The magnetization curve of a spin-(1, 1, ½) Heisenberg strip with three sites and three squares per cell

Each cell n ∈ ℤ has spins aₙ, bₙ and cₙ of lengths 1, 1 and ½ (ħ = 1), and

H = H₀ − h Sᶻ_total, with H₀ = Σₙ [aₙ·bₙ + aₙ·aₙ₊₁ + bₙ·bₙ₊₁ + bₙ·cₙ + cₙ·aₙ₊₁].

Bound M, the ground state's Sᶻ per cell, for h ≥ 0.

Bounds on energies, M and h are rounded outwards (lower ones down, upper ones up). Widths come from the printed bounds.

Let e(h) be the ground-state energy per cell. At h = 4.8, the translates of

K = 0.5 a₁·b₁ + 0.5 a₂·b₂ + a₁·a₂ + b₁·b₂ + b₁·c₁ + c₁·a₂ − 2 aᶻ₁ − 2.8 aᶻ₂ − 2.75 bᶻ₁ − 2.05 bᶻ₂ − 4.8 cᶻ₁

add up to H. The lowest sectors of K begin at −8.720 for total Sᶻ = 3/2 (26 states), −9.237 for 5/2 (14), −8.982 for 7/2 (5) and −8 for 9/2 (1). So e(4.8) ≥ −9.237.

Below, L ≤ e comes in the same way from clusters of up to eight spins, with optimized weights. These are separate certificates, which are not printed, and L(4.8) = −8.988 improves on the bound from K. A matrix-product state with ⟨H₀⟩ ≤ ε and magnetization m (both rounded safely) gives e ≤ U = ε − hm, rounded up. Reversing all spins shows that M ≥ 0 for h > 0. A ground state at h is a trial state at h′, so (h′ − h)M ≤ U(h) − L(h′), and the best h′ on each side gives the last column. A cluster certificate proves M = 2.5 for h > 6.713.

h | ε | m | U | L | proved M
0 | −4.9028 | 0 | −4.9028 | −5.177 | within ±0.38
0.6 | −4.8487 | 0.1624 | −4.9461 | −5.199 | 0 to 0.57
1.2 | −4.6513 | 0.3807 | −5.1081 | −5.358 | 0 to 0.80
1.8 | −4.3104 | 0.6079 | −5.4046 | −5.622 | 0.17 to 1.00
2.4 | −3.8404 | 0.8319 | −5.8369 | −6.057 | 0.39 to 1.20
3 | −3.2511 | 1.0502 | −6.4017 | −6.594 | 0.64 to 1.41
3.6 | −2.5432 | 1.2648 | −7.0964 | −7.27 | 0.86 to 1.58
4.2 | −1.7124 | 1.4778 | −7.9191 | −8.087 | 1.10 to 1.79
4.8 | −0.7519 | 1.6912 | −8.8696 | −8.988 | 1.33 to 1.98
5.4 | 0.3493 | 1.9071 | −9.949 | −10.07 | 1.60 to 2.16
6 | 1.6129 | 2.1287 | −11.1593 | −11.242 | 1.81 to 2.30
6.6 | 3.211 | 2.3817 | −12.5082 | −12.538 | 2.11 to 2.49
7.2 | 4 | 2.5 | −14 | −14 | 2.5

The trial magnetization rises at every step of this grid until it saturates.

At h = 3.6, the rows 2.4 and 4.8 give (−6.057 + 7.0964)/1.2 ≤ M ≤ (−7.0964 + 8.988)/1.2. That interval depends on the cluster (a run of sites in the order a₁, b₁, c₁, a₂, …) as follows. The row a₁…b₂ beats the −9.237 of K on the same cluster, because K has simple weights in place of the optimal ones.

best of up to three clusters of each length, by the sum of both L | L(2.4) | L(4.8) | M(3.6) | width, as a part of saturation | time
a₁…b₂ | −6.454 | −9.235 | 0.53 to 1.79 | 50% | 0.08 s
a₁…c₂ | −6.396 | −9.222 | 0.58 to 1.78 | 48% | 0.2 s
a₁…a₃ | −6.232 | −9.108 | 0.72 to 1.68 | 38% | 0.6 s
first table (up to 8 spins) | −6.057 | −8.988 | 0.86 to 1.58 | 29% | 1 s

The rounded table can't prove an exactly flat plateau, but it limits how wide one can be. A state of magnetization M has ⟨H₀⟩ ≥ L + hM for every row of the first table. To be a ground state it must lie at or below every trial energy, which is possible only between the fields listed here for chosen values of M.

M | ⟨H₀⟩ ≥ | lowest h | highest h
1/2 | −4.722 | (−4.722 + 4.8487)/(0.5 − 0.1624) ≥ 0.37 | (−3.8404 + 4.722)/(0.8319 − 0.5) ≤ 2.66
3/2 | −1.787 | (−1.787 + 3.2511)/(1.5 − 1.0502) ≥ 3.25 | (0.3493 + 1.787)/(1.9071 − 1.5) ≤ 5.25